Two protons and three neutrons in the 0f7/2 shell with a Gaussian force: bounds on the lowest I = 13/2, T = 1/2 level

Two protons and three neutrons occupy one j = 7/2 orbit, a finite basis of 16 states, as in the simplest model of ⁴⁵Ti on a ⁴⁰Ca core. In MeV,
H = −2 n₀ − 1.2 n₁ − 0.85 n₂ − 0.88 n₃ − 0.42 n₄ − 0.84 n₅ − 0.28 n₆ − 1.96 n₇,
where n_J counts the pairs of angular momentum J = 0, …, 7 (isospin 1 for even J, 0 for odd). The pair energies come, scaled and rounded, from an attraction ∝ exp(−r²/μ²) that acts only in even partial waves, with μ = 1 in units of the oscillator length. Bound E, the lowest of the nine levels with total spin I = 13/2 and isospin T = 1/2.

Bounds are rounded outwards (lower ones down, upper ones up), and the certificate's collected terms down. Gaps and percentages come from the printed numbers.

⟨H⟩ depends only on the mean n_J ≥ 0, so minimizing it under any conditions that every state obeys bounds E from below. There are 5·4/2 = 10 pairs, so E ≥ 10·(−2) = −20. Written as a sum over pairs, T² fixes Y = n₀ + n₂ + n₄ + n₆ at T(T + 1)/2 + 3·5·3/8 = 6. Likewise I² fixes X = 2 n₁ + 6 n₂ + 12 n₃ + 20 n₄ + 30 n₅ + 42 n₆ + 56 n₇ at I(I + 1) + 5·3·j(j + 1) = 195/4 + 945/4 = 285. These sum rules give −17.35, at n₀ = 191/42, n₆ = 61/42 and n₇ = 4.

The square of the rank-k multipole operator (k = 2, …, 7) can't be negative. Recoupled into pairs, it is G_k = 5 + 2 Σ R_k(J) n_J ≥ 0, with R_k(J) = −8(−1)^J{7/2 7/2 J; 7/2 7/2 k} (a 6j symbol). The isovector one (k ≥ 1) is G′_k = 15 + 2 (Σ_(J even) − 3 Σ_(J odd)) R_k(J) n_J ≥ 0. The SO(5) quasi-spin Casimir gives n₀ = [(5 − v)(17 − v)/4 + t(t + 1) − 3/4]/8 at seniority v and reduced isospin t. State counting allows (v, t) = (3, 1/2) and (5, 1/2), with n₀ = 7/8 and 0, so n₀ ≤ 7/8.

Of these 14 inequalities the minimum violates six. Each step imposes the violated one that raises the bound most. Only the closest runners-up are named, and bounds come from the unrounded minima.
1. Imposing n₀ ≤ 7/8 gives E ≥ −13.47, at n₀ = 7/8, n₂ ≈ 4.28, n₆ ≈ 0.840 and n₇ = 4. In its place, G₇ (which was −4.1) would give −14.39, G′₁ (which was −12) would give −14.79 and G₅ (which was −4.3) would give −15.95.
2. G′₁ = 15 − (126 n₀ − 354 n₁ + 102 n₂ − 234 n₃ + 46 n₄ − 18 n₅ − 42 n₆ + 294 n₇)/63 is −11.8 there. Imposing G′₁ ≥ 0 gives E ≥ −12.08, at n₀ = 7/8, n₁ ≈ 0.860, n₂ ≈ 2.99, n₆ ≈ 2.13 and n₇ ≈ 3.14. In its place, G₇ (which was −0.75) would give −13.11.
Now all 14 hold. For a certificate, subtract the conditions with rounded multipliers, collect terms, and give all 10 pairs the lowest coefficient:
H ≥ H − 1.055 (7/8 − n₀) − 0.1178 G′₁ − 1.169 (Y − 6) − 0.008356 (X − 285)
≥ 6.7053 − 1.8784 n₀ − 1.8787 n₁ − 1.8785 n₂ − 1.4179 n₃ − 1.6702 n₄ − 1.1244 n₅ − 1.8785 n₆ − 1.8783 n₇
≥ 6.7053 − 10·1.8787 ≥ −12.09. The unrounded certificate, which isn't printed, proves the stronger −12.08.
Leaving out one group at a time, the linear program falls to −13.23 without seniority and to −13.11 without the G′_k, and can spare the even-rank G_k or the odd-rank G_k.

Trial states in this sector bound E from above. One of greatest G₂, with n_J ≈ 0.33, 0.34, 1.90, 0.87, 1.90, 0.39, 1.87, 2.40, gives E ≤ −9.79. The best I = 13/2, T = 1/2 vector in 52 determinants (20 ms), with n_J ≈ 0.64, 0.35, 1.29, 0.72, 2.37, 0.58, 1.71, 2.35, gives E ≤ −9.98. The best vector's excess of 2.11 MeV over −12.09 comes from the certificate's terms (multiplier times value in the unrounded state), led by 0.1178·4.90 for G′₁ (27%), 0.2085·2.37 for n₄ (23%), 0.7543·0.584 for n₅ (21%), 0.4608·0.717 for n₃ (16%) and 1.055·0.236 for (7/8 − n₀) (12%). The other 1% is rounding and smaller terms.

For O of the form a†a†a† (T1) or a†a†a (T2), the three-body terms of O†O + OO† ≥ 0 cancel, which leaves 37 matrix conditions on the n_J, of size ≤ 8. Step 2 violates eight, above all T2 at rank 9/2 and isospin 1/2. That one implies −19 n₀ + 116 n₁ − 23 n₂ + 174 n₃ + 8 n₄ + 74 n₅ + 35 n₆ − 49 n₇ ≥ 0, where step 2 has −65, and this cut alone gives −11.74. With all 37, a minimum (uncertified) has n_J ≈ 0.88, 0.65, 2.53, 0.46, 0.27, 0.07, 2.33, 2.82.
conditions | E ≥ | gap | time
sum rules | −17.35 | 441% | <1 ms
linear program | −12.08 | 126% | <1 ms
+ T1 | −12.08 | 126% | 20 ms
+ T2 | −11.44 | 87% | 40 ms
Gaps to the upper bound are shares of the 1.67 MeV of binding below −8.31, the mean energy of all T = 1/2 states. So −11.44 ≤ E ≤ −9.98 MeV, with the lower bound from the T2 row, whose own certificate isn't printed.

Nearby spins have these numbers of levels, two lower bounds and upper bound.
I | levels | linear program | + T1, T2 | E ≤
5/2 | 8 | −12.81 | −12.23 | −11.56
7/2 | 10 | −13.41 | −12.63 | −11.74
9/2 | 10 | −12.68 | −12.05 | −10.88
11/2 | 10 | −12.59 | −11.92 | −10.95
13/2 | 9 | −12.08 | −11.44 | −9.98
15/2 | 8 | −12.35 | −11.59 | −10.26
17/2 | 6 | −11.82 | −11.06 | −9.97
19/2 | 5 | −11.66 | −10.83 | −10.02
The lowest T = 1/2 level lies at or below −11.74. Run on all 14 possible spins, listed or not, the linear program leaves I ≤ 17/2 for it, the least bound among the rest being −11.66 at I = 19/2. Adding T1 and T2 leaves I ≤ 11/2, the least bound among the rest being −11.59 at I = 15/2.